LiHe⁴⁺ at a bond length of 5 in a trap, lowest π state: finding a lower bound with a short, complete proof

An electron moves around two fixed nuclei on the z axis: A, of charge 3, at z = −2.5, and B, of charge 2, at z = 2.5. Its distances are a from A, b from B and r from the origin. A harmonic trap of frequency 4 is centred on the origin. E is the lowest level with angular momentum 1 about the z axis. In atomic units, without the constant Coulomb energy between A and B,
  H = −∇²/2 + V, with V = −3/a − 2/b + 8r².
A large variational calculation gives a computed E, which guides the searches but is not used in the proofs. The task is to prove a lower bound without a basis set, and to find an upper bound.

Use the prolate spheroidal coordinates λ = (a + b)/5 and μ = (a − b)/5, and let p = λ² − μ², so that λ ≥ 1, −1 ≤ μ ≤ 1 and V = 50(−1 + λ² + μ²) − 2λ/p + 2μ/(5p). The lowest state is unique and has no nodes beyond those that its symmetry forces, so it is χ times a function of λ and μ, where χ = x + iy. As ∇²χ = 0, ∇²(χf) = χΔf, where Δf = ∇²f + 2∇χ·∇f/χ. Then
  |∇λ|² = 4(λ² − 1)/(25p), |∇μ|² = 4(1 − μ²)/(25p), ∇λ·∇μ = 0, Δλ = 16λ/(25p), Δμ = −16μ/(25p).

The local energy of φ = χ exp(−S) is
  W = Hφ/φ = V + ΔS/2 − |∇S|²/2.
For any state ψ of this form, integration by parts gives ⟨ψ|H − W|ψ⟩ = ∫|∇ψ − ψ∇φ/φ|²/2 ≥ 0, so E ≥ inf W (Barta's inequality). Here S must be finite inside the region. It may have cusps, but no kink across a surface, which would add a delta function to W. To be checked by hand, the proof must be short, so allow at most 25 terms in the numerator of W minus a constant, as one fraction in λ and μ. Limits are for ε → 0⁺. Proved bounds are rounded outwards.

A beam search adds simple terms to S one at a time, within that limit, with constants sized from the variational calculation. At each step it keeps up to three forms of S, judged by their gap to the computed E and the length of the numerator, and in all it tries about 110. The steps below retrace the start of the winning form, and show in hindsight that all but the last fall short of the final bound. Each new term is compared with others that are picked afterwards, from those that do clearly worse, or from the best few of those that are too long for the search.

Start with S = αλ + βμ, for which
  W = −2α²(λ² − 1)/(25p) − 2β²(1 − μ²)/(25p) + 50(−1 + λ² + μ²) + 2(4α − 25)λ/(25p) + 2(5 − 4β)μ/(25p).
A search over simple configurations finds one that bounds inf W from above.
  At λ = 1.05, μ = 0 (in the midplane), W is W₁ = −82α²/11025 − 32β²/441 + 32α/105 + 541/168.
So inf W ≤ W₁, which is concave. Whatever the coefficients, that is at most 6.4.

Some candidates for a term γf, with all the coefficients optimized (computed):
  f | terms in the numerator | best γ | inf W
  μ²/λ² | 15 | 4.7 | 6.71
  λμ | 9 | no gain (meaning under about 1% of what is left to gain)
  μ⁶ | 12 | no gain
  μ² | 8 | 8.9 | 7.38
  1/(2 + λ − μ) | 44 | 75 | 6.50
The winning form has f = μ², for which Δf = 8(1 − 5μ²)/(25p), so that S = αλ + βμ + γμ².
The winning form has two more terms, μ⁶ and 1/λ, which raise inf W to about 8.024 (computed). But no short proof is found beyond this step, so stop here.
This step's optimum has α ≈ 25.9, β ≈ 0.294 and γ ≈ 8.85. To leave room to round the coefficients, aim for E ≥ 7.3. The best bound proved along the way is E ≥ 7.87, with S = 103λ/4 + μ/12 + 293μ²/24 − 2μ⁶, but its proof is not short enough to check by hand.

Round the coefficients to fractions one at a time, optimizing the rest again. Repeat with larger denominators, and keep the shortest proof found. With S = 26λ + 0.6μ + 9μ²,
  p(V − 7.3) = −2λ − 57.3λ² + 50λ⁴ + 0.4μ + 57.3μ² − 50μ⁴
  pΔS/2 = 8.32λ + 1.44 − 0.192μ − 7.2μ²
  p|∇S|²/2 = 54.08(λ² − 1) + 0.08(1 − μ²)(0.6 + 18μ)²
The variables separate, as p(W − 7.3) = F + G with
  F = 54.08 + 6.32λ − 111.38λ² + 50λ⁴
  G = 1.4112 − 1.52μ + 24.2088μ² + 1.728μ³ − 24.08μ⁴
Numerically, F is lowest near λ = 1.04, at −1.3230, and G near μ = −1.00, at 1.3320. As p > 0, it is enough to prove F ≥ −1.33 and G ≥ 1.33.
Clearing the denominators of F,
  N = 100(1.33 + F) = 5541 + 632λ − 11138λ² + 5000λ⁴
Put λ = 1 + w, with w ≥ 0. Then
  N = 35 − 1644w + 18862w² + 20000w³ + 5000w⁴
    Its terms come closest to cancelling near w = 0.041, so try simple squares, including some that are small there, and choose among them by linear programming:
    = 5(1 − 24w)²(7 + 6w) + 6w + 142w² + 2720w³ + 5000w⁴
Clearing the denominators of G,
  M = 2500(G − 1.33) = 203 − 3800μ + 60522μ² + 4320μ³ − 60200μ⁴
Put μ = 1 − 2v, with 0 ≤ v ≤ 1. Then
  M = 1045 + 221192v − 1150872v² + 1891840v³ − 963200v⁴ = 1550v(1 − v)(10 − 21v)² + 2(1 − 2v)²(1 − v)(289 + 34862v) + (1 − v)³(467 + 759v) + 5v⁴
In the final forms, every term is a product of squares and of factors that are nonnegative in the allowed ranges, so W ≥ 7.3 everywhere, and E ≥ 7.3.

For an upper bound, try ψ = χP exp(−S), with S = αλ and P a polynomial. With the parameters optimized (computed), a constant polynomial gives 14.136. Add up to three more terms, one at a time, for as long as each closes at least 5% of the gap to the computed E and leaves the working short.
For the first of them, 11 candidates are tried. The best, and a few of those that do clearly worse, would give:
  μ²: 9.924
  μ⁴: 11.516
  λ³: 14.130
Keep μ².
The other 10 are tried for the next term, and are listed in the same way:
  λμ: 9.923
  λμ²: 9.924
  μ⁴: 8.670
Keep μ⁴.
The other nine are tried for the next term. The best, μ, would give 8.670, which gains too little, so it is not kept.

Take S = 25λ and P = 3 − 12μ² + 11μ⁴. By the variational principle E ≤ ⟨WP² + |∇P|²/2⟩/⟨P²⟩, where ⟨X⟩ is the mean of X with weight |χ|² exp(−2S). Here
  W = V + ΔS/2 − |∇S|²/2 = 50/p − 50 + 6λ/p + 2μ/(5p) − 50λ²/p + 50λ² + 50μ²
  P² = 9 − 72μ² + 210μ⁴ − 264μ⁶ + 121μ⁸
  |∇P|²/2 = 32(36μ² − 168μ⁴ + 253μ⁶ − 121μ⁸)/(25p)
The volume element times |χ|² is proportional to (1 − μ²)(λ² − 1)(λ² − μ²), with μ from −1 to 1 and λ from 1 to ∞. Every integrand is then a polynomial times exp(−kλ), and the integrals Aₙ of λⁿ exp(−kλ) obey Aₙ = A₀ + nAₙ₋₁/k.
With the exact means, ⟨P²⟩ ≈ 4.3429 and ⟨WP² + |∇P|²/2⟩ ≈ 37.827, which proves E ≤ 8.711.

Together, 7.3 ≤ E ≤ 8.711, a window of 1.411.